A sum of squares for a compass model on an infinite decorated chain of three sites per cell

Each site has a spin ½ with Pauli matrices X, Y, Z, and a string is a product of these. H is the sum of h over all shifts of the site numbers by multiples of 3. Enclose the ground-state energy per cell, e₀, for
  (a) h = Y₁Y₂ + Z₁Z₄ − 3Z₂Z₃ + X₂X₄ − Z₂Z₆ − X₃X₅
  (b) h = Y₁Y₂ + X₁X₄ + X₂X₃ + 3Z₂Z₄ + Z₂Z₆ + X₃X₅

Bounds are rounded outwards (lower ones down, upper ones up). Unless stated otherwise, percentages come from the rounded numbers as printed.

(a) Giving each term its own lowest eigenvalue, e₀ ≥ −8. The aim is to write the energy as a constant plus squares A†A, whose means cannot be negative. H is unchanged by shifts. Average the ground state over them, and write ≃ between operators that then have equal means. In A†A, two strings with real coefficients leave a cross term only if they commute, and a relative factor i reverses that. Take
  A₁ = 5Z₂Z₃ − iY₁X₂Z₃ + 3iY₂Z₃X₄ + 2iZ₁X₂Y₄ − 4Z₃Z₆
    A₁†A₁ = 55 + 10Y₁Y₂ + 30X₂X₄ − 20Z₁Y₂Z₃Y₄ − 40Z₂Z₆ + 12Z₁Z₂Z₃Z₄
  A₂ = 5 − 2X₃X₅ + Y₄Y₅ − 5Z₅Z₆ + iZ₄X₅Y₇
    A₂†A₂ = 56 − 20X₃X₅ + 10Y₄Y₅ − 50Z₅Z₆ + 10Z₄Y₅Z₆Y₇ ≃ 56 − 20X₃X₅ + 10Y₁Y₂ − 50Z₂Z₃ + 10Z₁Y₂Z₃Y₄
  A₃ = 5 + Y₁Y₂ + 3Z₁Z₄ − 2Z₂Z₃ + X₂X₄
    A₃² = 40 + 10Y₁Y₂ + 30Z₁Z₄ − 20Z₂Z₃ + 10X₂X₄ − 12Z₁Z₂Z₃Z₄
Let W = A₁†A₁ + 2A₂†A₂ + A₃², and compare it with the energy term by term:
operator | coefficient in W | in 40h
Y₁Y₂ | 10 + 2·10 + 10 = 40 | 40
Z₁Z₄ | 30 | 40
Z₂Z₃ | 2·(−50) − 20 = −120 | −120
X₂X₄ | 30 + 10 = 40 | 40
Z₂Z₆ | −40 | −40
X₃X₅ | 2·(−20) = −40 | −40
Z₁Y₂Z₃Y₄ | −20 + 2·10 = 0 | 0
Z₁Z₂Z₃Z₄ | 12 − 12 = 0 | 0
1 | 55 + 2·56 + 40 = 207 | 0
So 40h ≃ W − 207 + 10Z₁Z₄. As ⟨W⟩ ≥ 0 and no string's mean exceeds 1 in size, e₀ ≥ (−207 − 10)/40 = −5.425.

For an upper bound, take these blocks side by side (unnormalized, with Z = 1 on ↑), repeated every six sites:
  7|↑↓↓⟩ − |↓↑↓⟩ on sites 1, 2 and 3, with ⟨X₁⟩ = ⟨X₂⟩ = ⟨X₃⟩ = 0, ⟨Z₁⟩ = ⟨Z₂Z₃⟩ = 24/25, ⟨Z₂⟩ = −24/25, ⟨Z₃⟩ = −1, ⟨Y₁Y₂⟩ = −7/25
  |↑↑↓⟩ + 7|↓↓↓⟩ on sites 4, 5 and 6, with ⟨X₄⟩ = ⟨X₅⟩ = ⟨X₆⟩ = 0, ⟨Z₄⟩ = ⟨Z₅⟩ = −24/25, ⟨Z₆⟩ = −1, ⟨Y₄Y₅⟩ = −7/25, ⟨Z₅Z₆⟩ = 24/25
A term's mean is the product of its parts' means in the blocks. The terms of h and of its shift by 3 give e₀ ≤ [−7/25 + (24/25)·(−24/25) − 3·(24/25) − (−24/25)·(−1) − 7/25 + (−24/25)·(24/25) − 3·(24/25) − (−24/25)·(−1)]/2 = −5.0416.

Hence −5.425 ≤ e₀ ≤ −5.0416, a gap of 7.6% of the trial energy's depth below the spectrum's mean (at 0). A ring of 12 sites gives −5.230 (uncertified). Of the unrounded lower bound's slack in that ring, in shares rounded to add up, the squares in turn hold 24%, 60%, 9%, and the leftover terms 7%.

(b) Term by term, e₀ ≥ −8. Average as before. Take
  A₁ = 3 + 3Z₂Z₆ + X₅X₆ − X₃X₆
    A₁² = 20 + 18Z₂Z₆ + 6X₅X₆ − 6X₃X₆ − 2X₃X₅ ≃ 20 + 18Z₂Z₆ + 6X₂X₃ − 6X₃X₆ − 2X₃X₅
  A₂ = 7 + 10Z₅Z₇ + 2iZ₂Y₄X₇ − 3iY₄X₅Z₇ + 5iX₃Y₅Z₇ + 3iY₅X₆Z₇
    A₂†A₂ = 196 + 140Z₅Z₇ − 40Z₂Y₄Z₅Y₇ + 60Y₄Y₅ + 100X₃X₅ + 60X₅X₆ + 30X₃X₆ ≃ 196 + 140Z₂Z₄ − 40Z₂Y₄Z₅Y₇ + 60Y₁Y₂ + 100X₃X₅ + 60X₂X₃ + 30X₃X₆
  A₃ = 3 + 2Z₂Z₄ + 3X₄X₇ + iZ₄Y₅X₇ − 2iX₄Z₅Y₇
    A₃†A₃ = 27 + 12Z₂Z₄ + 18X₄X₇ + 8Z₂Y₄Z₅Y₇ + 6Y₄Y₅ + 12Z₅Z₇ ≃ 27 + 24Z₂Z₄ + 18X₁X₄ + 8Z₂Y₄Z₅Y₇ + 6Y₁Y₂
Let W = 5A₁² + A₂†A₂ + 5A₃†A₃:
operator | in W | in 90h
Y₁Y₂ | 60 + 5·6 = 90 | 90
X₁X₄ | 5·18 = 90 | 90
X₂X₃ | 5·6 + 60 = 90 | 90
Z₂Z₄ | 140 + 5·24 = 260 | 270
Z₂Z₆ | 5·18 = 90 | 90
X₃X₅ | 5·(−2) + 100 = 90 | 90
X₃X₆ | 5·(−6) + 30 = 0 | 0
Z₂Y₄Z₅Y₇ | −40 + 5·8 = 0 | 0
1 | 5·20 + 196 + 5·27 = 431 | 0
So 90h ≃ W − 431 + 10Z₂Z₄. Thus e₀ ≥ (−431 − 10)/90 = −49/10 = −4.9.

For an upper bound, take these blocks side by side, repeated every six sites:
  |↑↑↑⟩ + |↑↑↓⟩ − 2|↑↓↑⟩ − 3|↑↓↓⟩ − 3|↓↑↑⟩ − 2|↓↑↓⟩ + |↓↓↑⟩ + |↓↓↓⟩ on sites 2, 4 and 6, with ⟨X₂⟩ = ⟨X₄⟩ = −2/3, ⟨Y₂⟩ = ⟨Y₄⟩ = 0, ⟨X₆⟩ = 14/15, ⟨Z₂Z₄⟩ = −11/15, ⟨Z₂Z₆⟩ = −1/3
  |↑↑↑⟩ + |↑↑↓⟩ + 2|↑↓↑⟩ + 3|↑↓↓⟩ − 3|↓↑↑⟩ − 2|↓↑↓⟩ − |↓↓↑⟩ − |↓↓↓⟩ on sites 5, 7 and 9, with ⟨X₅⟩ = −2/3, ⟨Y₅⟩ = ⟨Y₇⟩ = 0, ⟨X₇⟩ = 2/3, ⟨X₉⟩ = 14/15, ⟨Z₅Z₇⟩ = −11/15, ⟨Z₅Z₉⟩ = −1/3
The terms of h and of its shift by 3 give e₀ ≤ [(2/3)·(−2/3) + (−2/3)·(14/15) + 3·(−11/15) − 1/3 + (14/15)·(−2/3) + (−2/3)·(2/3) + (−2/3)·(14/15) + 3·(−11/15) − 1/3 + (14/15)·(−2/3)]/2 = −38/9 ≤ −4.2222.

Hence −4.9 ≤ e₀ ≤ −4.2222, a gap of 16% of the trial energy's depth below the spectrum's mean (at 0). A ring of 12 sites gives −4.458. The squares hold 35%, 44%, 16%, and the leftover terms 5%.